An interlayer exciton above a metal gate in a magnetic field

The carriers' planes are d = 2 apart, and the nearer is 5 from the gate, so v = 1/√(r² + 4) − 1/√(r² + 144). In excitonic units the relative motion in the continuum plane has H = −½∇² + V, with V = −v + 0.005r² for equal masses and zero pseudomomentum in a field B = 0.2. Enclose E, the lowest level with angular momentum m = 0.

Bounds are rounded outwards (lower ones down, upper ones up), and coefficients so as to raise the parabola. Gaps and percentages come from the printed numbers.

Near 0, v ≈ 5/12, and far out v ≈ 70/r³. Since V ≥ −1/r, the Coulomb level with no nodes, n = 1/2, gives E ≥ −1²/(2·0.5²) = −2. V is concave in r², so it lies below the parabola −0.3519 + 0.02523r² that touches at r = 2.1. Its frequency is ω = √0.05046, so E ≤ −0.3519 + ω ≤ −0.1272.

The positive function ψ = (r + 4.9)^(7.35) exp(−1.5r) has
  Hψ/ψ = V − 1.125 + 11.775/(r + 4.9) − 23.33625/(r + 4.9)².
Interval arithmetic shows that this exceeds −0.163 everywhere, so by Barta's theorem E does too.
Some values, each from the unrounded v:
r | r·v | V | parabola | Hψ/ψ
0.06 | 0.0250 | −0.416 | −0.352 | −0.116
0.2 | 0.0828 | −0.414 | −0.351 | −0.127
0.5 | 0.201 | −0.401 | −0.346 | −0.145
1 | 0.364 | −0.359 | −0.327 | −0.159
2 | 0.543 | −0.251 | −0.251 | −0.160
3 | 0.590 | −0.152 | −0.125 | −0.160
5 | 0.544 | 0.0162 | 0.279 | −0.157
10 | 0.340 | 0.466 | 2.17 | 0.0261

Temple's E ≥ ⟨H⟩ − variance/(ρ − ⟨H⟩) needs a floor ρ under all but one level of m = 0. Counting nodes in a staircase below V gives ρ = 0.143. The trial φ = (1 + 0.73r)exp(−0.73r) has Hφ = (0.5329 − 0.1945085r)exp(−0.73r) + Vφ, so ⟨H⟩ ≈ 0.088817 − 0.274524 + 0.031275 = −0.154432, the first term being kinetic, with variance 0.00264. Subtracting 0.00264/0.297 gives E ≥ −0.1634.

Lehmann's and Ritz's bounds from (1 + αr)exp(−αr), with a geometric sequence of α chosen afresh in each row. The moments (uncertified) are Ritz's, and the variance is that of the mixture with the highest Temple bound. Gaps are relative to the last ⟨v⟩.
functions | first α | ratio | ⟨r⟩ | ⟨v⟩ | variance | lower | upper | gap/⟨v⟩ | seconds, given the α
1 | 0.73 | – | 2.13 | 0.275 | 0.0026 | −0.1634 | −0.1544 | 0.032 | 0.01
2 | 0.88 | 1.3 | 2.06 | 0.278 | 2.5e-4 | −0.15806 | −0.15730 | 0.0027 | 0.02
3 | 0.63 | 1.3 | 2.01 | 0.280 | 2.0e-4 | −0.15791 | −0.15779 | 4.3e-4 | 0.02
5 | 0.6 | 1.2 | 2.01 | 0.281 | 6.0e-6 | −0.1578503 | −0.1578472 | 1.1e-5 | 0.03
8 | 0.7 | 1.2 | 2.01 | 0.281 | 6.1e-8 | −0.15784812 | −0.15784801 | 3.9e-7 | 0.04

So −0.15784812 ≤ E ≤ −0.15784801. Half of the variance comes from r < 1.6 with one function, and from r < 6.7 with 8. Relative to ⟨v⟩, the earlier lower bounds fall short of the best upper one by 656% (Coulomb) and 1.8% (Barta).

Some low levels:
m, level | parabola | lower | upper
0, 1 | −0.1272 | −0.15785 | −0.15784
1, 1 | 0.0564 | 0.02901 | 0.02903
0, 2 | 0.1957 | 0.14813 | 0.14814
2, 1 | 0.1957 | 0.17663 | 0.17664
1, 2 | 0.3182 | 0.27494 | 0.27498
0, 3 | 0.4328 | 0.38205 | 0.38219
So 2p lies at least 0.119 below 2s.